Is there a gap in a qutrit chain with the move 11 ↔ 20?

Each site of an infinite chain has the states |0⟩, |1⟩, |2⟩, and H = Σhᵢ, where hᵢ acts on 2 consecutive sites as P₁ + (1/2)P₂, with orthogonal projectors on
P₁: |11⟩ − 3|20⟩
P₂: |22⟩
Bound Δ, the infimum of the positive spectrum over all finite defects and domain walls between zero-energy states.

All bounds are rounded outwards (lower ones down, upper ones up). The percentage width comes from the printed bounds.

The moves conserve the count N(1) + 2N(2). Up to period 3, the repeating patterns on which no term acts are 0, 01, 12, 001 and 021.

Upper bounds. H maps a finite defect in such patterns only to other shapes and positions of it, and any positive level among these is at least Δ. A search of thousands of defects for low levels gave these examples:
- …000 2 000… and …000 11 000… form a closed class, which stays in place. On it 10H = [[9,−3], [−3,1]]. Here there is 1 zero mode, and the next level is 1.
- …000 22 000… and …000 211 000… form a closed class, which stays in place. On it 10H = [[14,−3], [−3,1]]. Here the lowest level is (15 − √205)/20 ≤ 0.03411.
- …1212 000…, …2121 11 000… and …1212 201 000… form a closed class, which stays in place. On it 10H = [[9,−3,0], [−3,2,−3], [0,−3,14]]. Here the lowest level is at most 0.0307355, a root of 200x³ − 500x² + 308x − 9.

On 3 sites, h₁+h₂ splits the strings on which it acts into connected classes:
011 020 (and 2 more with this spectrum): [[1,−3], [−3,9]]/10, eigenvalues 0, 1
022 (and 2 more with this spectrum): 1/2
111 120 201: [[2,−3,−3], [−3,9,0], [−3,0,9]]/10, eigenvalues 0, 9/10, 11/10
211 220: [[1,−3], [−3,14]]/10, characteristic polynomial 20x² − 30x + 1, eigenvalues (15 − √205)/20, (15 + √205)/20
222: 1

A short certificate, checked exactly, is M = {h₁,h₂} + ΣᵢΣ_P aᵢ(P) g(P) Pᵢ ≥ 0, where h = Σg(P) P:
projector | g | a₁, a₂ | g − Σa
P₁ | 1 | 0.011, 0.96 | 0.029
P₂ | 1/2 | 0.47, 0.001 | 0.029
The anticommutators have total weight 1 at distance 1, as in H², and farther terms commute and have products ≥ 0. So the translates of M add up to at most H² − 0.029H, and Δ ≥ 0.029. On each class of connected states on which a term acts, M is
011 020: [[12,−36], [−36,108]]/125, eigenvalues 0, 24/25
022 (and 1 more with this spectrum): 1/2000
110 200 (and 1 more with this spectrum): [[11,−33], [−33,99]]/10000, eigenvalues 0, 11/1000
111 120 201: [[1171,−3180,−333], [−3180,8640,900], [−333,900,99]]/10000, eigenvalues 0, 0.000560, 0.990
211 220: [[96,−438], [−438,1999]]/1000, eigenvalues 0.0000286, 2.09
221: 47/200
222: 1471/2000

Lower bounds. Let εₘ be the least nonzero level of m consecutive terms with open ends. Terms more than 1 apart commute, so their products are ≥ 0, and ‖h‖ ≤ 1. Squaring the block and adding its translates, as Knabe did, then gives Δ ≥ (mεₘ − 1)/(m − 1), which no length below makes positive. More flexibly, a semidefinite program makes Σᵢⱼhᵢhⱼ/(m − |i − j|) − γΣhᵢ/m + Y⊗1 − 1⊗Y ≥ 0 on the block, where Y acts on the excited states of m − 1 terms, within each class of strings that they connect. Over all translates Y cancels and only distant products are missing, so H² ≥ γH and Δ ≥ γ.
m | largest matrix | εₘ ≥ | in the class of | unknowns in Y | γ | seconds
2 | 3 | 0.0341 | 211 | 2 | 0.030698 | 0.03
3 | 5 | 0.0307 | 2111 | 13 | 0.0307324 | 0.09
4 | 8 | 0.0307 | 02111 | – | not run | 0.03
5 | 13 | 0.0307 | 002111 | – | not run | 0.08
6 | 21 | 0.0307 | 0002111 | – | not run | 0.3
7 | 34 | 0.0307 | 00002111 | – | not run | 0.6

What mattered at m = 3. Each version of that inequality is limited by a worst block state (uncertified), whose products at distance 0, 1, … add up to about the best γ, in units of its energy. With Y = 0 it has 61, 38, 1% of its energy on successive terms, whereas Y forces equal shares.
version | % of its energy in the leading parts of h | products by distance | γ
Y = 0 | P₂: 61, P₁: 39 | 0.693, −0.987, ≈0 | none
no products beyond distance 1 | P₂: 67, P₁: 33 | 0.6655, −0.6347 | 0.0307322
full | P₂: 67, P₁: 33 | 0.6655, −0.6347, ≈0 | 0.0307324

So 0.0307324 ≤ Δ ≤ 0.0307355, a width of 0.010% of the upper bound.